Smearing bounds for an electron gas in two bands

Point charges Z fill space on a rigid background of charge density −3/(4πr_s³), with Coulomb forces, in Hartree units. We bound the ground-state energy per particle, ε, at r_s = 0.2, 2, 6 and 80.

Species | Fixed share | Z | Principal masses | Statistics
A | 0.8 | 1 | 1, 1, 5 | Fermi, six flavours
B | 0.2 | 1 | 5 | Fermi, four flavours

Bounds are rounded outwards (lower ones down, upper ones up), and each species' trial energy is rounded up. Gaps come from the printed numbers.

Following Lieb and Narnhofer, smear each charge over a radius R, with a share Q(y) of it within yR. By Newton's theorem that lowers the repulsion, and with the self-energies Z²α/R added the electrostatic energy is positive. Here α = (1 + ∫₀¹Q²/y² dy)/2. The background costs ZβR²/(2r_s³) more, with β = ∫₀¹y² dQ. The best R = r_s∛(Zα/β) bounds the potential energy by −cZ^(5/3)/r_s, where c = (3/2)∛(α²β).

(a) The density ∝ y²(1 + 5y)(1 − y³) has Q = (72/127)y⁵ + (300/127)y⁶ − (45/127)y⁸ − (200/127)y⁹, so Q²/y² = (5184/16129)y⁸ + (43200/16129)y⁹ + (90000/16129)y¹⁰ − (6480/16129)y¹¹ − (55800/16129)y¹² − (120000/16129)y¹³ + (2025/16129)y¹⁴ + (18000/16129)y¹⁵ + (40000/16129)y¹⁶. Then 2α = 1 + 576/16129 + 4320/16129 + 90000/177419 − 540/16129 − 55800/209677 − 60000/112903 + 135/16129 + 1125/16129 + 40000/274193 = 330402465/274467193, and β = 360/889 + 225/127 − 36/127 − 1800/1397 = 5913/9779. So ∛(α/β) = 0.9985 and c ≤ 0.9043.

(b) The density ∝ y(1 + 4y²)(1 − y²)² has Q = (30/13)y⁴ + (40/13)y⁶ − (105/13)y⁸ + (48/13)y¹⁰, so Q²/y² = (900/169)y⁶ + (2400/169)y⁸ − (4700/169)y¹⁰ − (5520/169)y¹² + (14865/169)y¹⁴ − (10080/169)y¹⁶ + (2304/169)y¹⁸. Then 2α = 1 + 900/1183 + 800/507 − 4700/1859 − 5520/2197 + 991/169 − 10080/2873 + 2304/3211 = 224714624/163924761, and β = 20/13 + 30/13 − 84/13 + 40/13 = 6/13. So ∛(α/β) = 1.141 and c ≤ 0.9012.

(c) The density ∝ y³(1 + 4y²)(1 − y) has Q = (21/10)y⁶ − (9/5)y⁷ + (63/10)y⁸ − (28/5)y⁹, so Q²/y² = (441/100)y¹⁰ − (189/25)y¹¹ + (297/10)y¹² − (231/5)y¹³ + (1197/20)y¹⁴ − (1764/25)y¹⁵ + (784/25)y¹⁶. Then 2α = 1 + 441/1100 − 63/100 + 297/130 − 33/10 + 399/100 − 441/100 + 784/425 = 143457/121550, and β = 63/40 − 7/5 + 126/25 − 252/55 = 1393/2200. So ∛(α/β) = 0.9768 and c ≤ 0.9063.

The uniform ball has α = β = 3/5 and c = 9/10, the best of these. Ideal Fermi seas, with the masses' geometric mean, bound the kinetic energy by (0.8 × 0.26771 + 0.2 × 0.047611)/r_s² = 0.22369/r_s². From above, fermions take the best of a Fermi sea, a polarized one and a polarized determinant of Gaussians on a bcc lattice. The species are either mixed but independent, or apart in neutral domains, and the table has each one's energy per particle.

r_s | 0.2 | 2 | 6 | 80
ε ≥, (a) | 1.070 | −0.3963 | −0.1446 | −0.01127
ε ≥, (b) | 1.086 | −0.3947 | −0.1440 | −0.01124
ε ≥, (c) | 1.060 | −0.3973 | −0.1449 | −0.01130
ε ≥, uniform balls | 1.092 | −0.3941 | −0.1438 | −0.01122
A mixed | 5.297 (sea) | −0.0726 (sea) | −0.0608 (crystal) | −0.00878 (crystal)
B mixed | 0.127 (sea) | −0.1564 (crystal) | −0.0668 (crystal) | −0.00612 (crystal)
ε ≤, mixed | 4.263 | −0.0893 | −0.0620 | −0.00824
A apart | 6.263 (sea) | −0.0726 (sea) | −0.0625 (polarized) | −0.00939 (crystal)
B apart | 1.663 (sea) | −0.2127 (crystal) | −0.1037 (crystal) | −0.01026 (crystal)
ε ≤, apart | 5.343 | −0.1006 | −0.0707 | −0.00956
best gap/(0.9/r_s) | 70% | 65% | 49% | 15%